¹⁸⁶Pb in the i13/2–p3/2–f5/2–p1/2 shell model with pairing and quadrupole forces, spin 0

¹⁸⁶Pb is modelled as four neutrons outside an inert ¹⁸²Pb core, in the finite basis of the orbits 0i13/2, 2p3/2, 1f5/2 and 2p1/2 at ε = 0, 0.7, 1 and 1.6 MeV. They interact only through pairing of time-reversed states, with G = 0.07 MeV (so that a J = 0 pair in one orbit gains (j + ½)G), and the force −0.006 MeV·(r₁r₂/b²)² P₂(cos θ₁₂) between distinct nucleons, for oscillator orbitals of length b. Bound E, the lowest of the 23 levels with spin I = 0 and either parity.

Bounds are rounded outwards (lower ones down, upper ones up). Gaps come from the printed numbers.

Some diagonal elements of the interaction V, in MeV:
i13/2–i13/2, J = 0, 2, 4, 6, 8, 10, 12: −0.57, −0.07, −0.04, 0.002, 0.03, 0.04, −0.004
i13/2–p3/2, J = 5…8: −0.04, 0.02, 0.03, −0.02
i13/2–f5/2, J = 4…9: −0.05, −0.01, 0.02, 0.04, 0.02, −0.03
p3/2–p3/2, J = 0, 2: −0.19, 0.03
p3/2–f5/2, J = 1…4: −0.04, −0.002, 0.04, −0.01
f5/2–f5/2, J = 0, 2, 4: −0.27, −0.01, 0.03
Between J = 0 pairs in i13/2, p3/2, f5/2, p1/2, V ≈ [−0.57, −0.26, −0.32, −0.19; −0.26, −0.19, −0.19, −0.17; −0.32, −0.19, −0.27, −0.20; −0.19, −0.17, −0.20, −0.07].

Average over all determinants of (i13/2)⁴. Pair counts times means of the unrounded V are 6·0.001 for i13/2–i13/2. With Σε = 0, this centroid, taken without regard to spin, is 0.01.

H is the sum over 6 pairs of V + (ε₁ + ε₂)/3, whose lowest eigenvalues are at least −0.803 (J = 0⁺), −0.069 (J = 2⁺), −0.037 (J = 4⁺) and −0.005 (J = 12⁺). So E ≥ 6·(−0.803) ≥ −4.82. By Yang's bound one pair state holds at most 4·24/(2·26) = 24/13 pairs, so filling the multiplets gives E ≥ (24/13)·(−0.803) + (54/13)·(−0.069) ≥ −1.77.

Minimizing ⟨H⟩ over two-body density matrices that obey necessary conditions gives a lower bound. Coupled to good angular momentum, the matrix has 67 entries, with ⟨I²⟩ = 0. D, Q and G require ⟨O†O⟩ ≥ 0 for O = aa, a†a† and a†a, and T1 and T2 require ⟨O†O + OO†⟩ ≥ 0 for a†a†a† and a†a†a, in blocks labelled by the rank and parity of O. Where a row's optimum clearly violates a block not yet imposed, one is named.
conditions | blocks, largest size | E ≥ | gap | violated eigenvalue | time
D | 15, 6 | −3.1179 | 169% | G(5⁺): −0.27 | 30 ms
DQ | 30, 6 | −3.1179 | 169% | G(5⁺): −0.27 | 50 ms
DG | 35, 9 | −1.1953 | 3.8% | T2(7/2⁺): −0.047 | 0.1 s
DQG | 50, 9 | −1.1953 | 3.8% | T2(7/2⁺): −0.047 | 0.1 s
+T1 | 80, 16 | −1.1953 | 3.8% | T2(7/2⁺): −0.047 | 0.3 s
+T2 | 115, 50 | −1.1566 | 0.45% | – | 2 s
From above, seniority 0 (9 states, 6 ms) gives −1.1441 and diagonalization in the better parity sector (534 states, 40 ms) gives −1.1514. So −1.1566 ≤ E ≤ −1.1514 MeV, with the lower bound from the +T2 row, whose own certificate isn't printed. Gaps to that upper bound are shares of 1.1614 MeV, the trial state's gain below the centroid.

In the trial state, the DQG certificate's squares make up its gap of 0.0439 MeV (D 85%, G 15%).

The orbits' occupations (uncertified), and the number of pairs in the fullest J = 0 state:
optimum | i13/2 | p3/2 | f5/2 | p1/2 | pairs
DQ | 3.13 | 0.40 | 0.38 | 0.10 | 3.98
DQG | 3.80 | 0.10 | 0.09 | 0.02 | 1.71
+T1 | 3.80 | 0.10 | 0.09 | 0.02 | 1.71
+T2 | 3.79 | 0.10 | 0.09 | 0.02 | 1.73
seniority 0 | 3.79 | 0.10 | 0.09 | 0.02 | 1.74
diagonalization | 3.79 | 0.10 | 0.09 | 0.02 | 1.73

The lowest level of each of these spins, with the same H, has these two lower bounds and upper bound:
I | DQG | +T2 | E ≤
0 | −1.20 | −1.16 | −1.15
2 | −1.19 | −1.15 | −0.56
4 | −1.16 | −1.11 | −0.46
6 | −1.12 | −1.06 | −0.45
8 | −1.06 | −0.98 | −0.44
10 | −0.99 | −0.88 | −0.44
These figures can't order I = 2 against I = 0. Above the I = 0 level, I = 4 lies at 0.04 to 0.70, I = 6 lies at 0.09 to 0.71 and I = 8 lies at 0.17 to 0.72 MeV, and I = 10 lies above it too.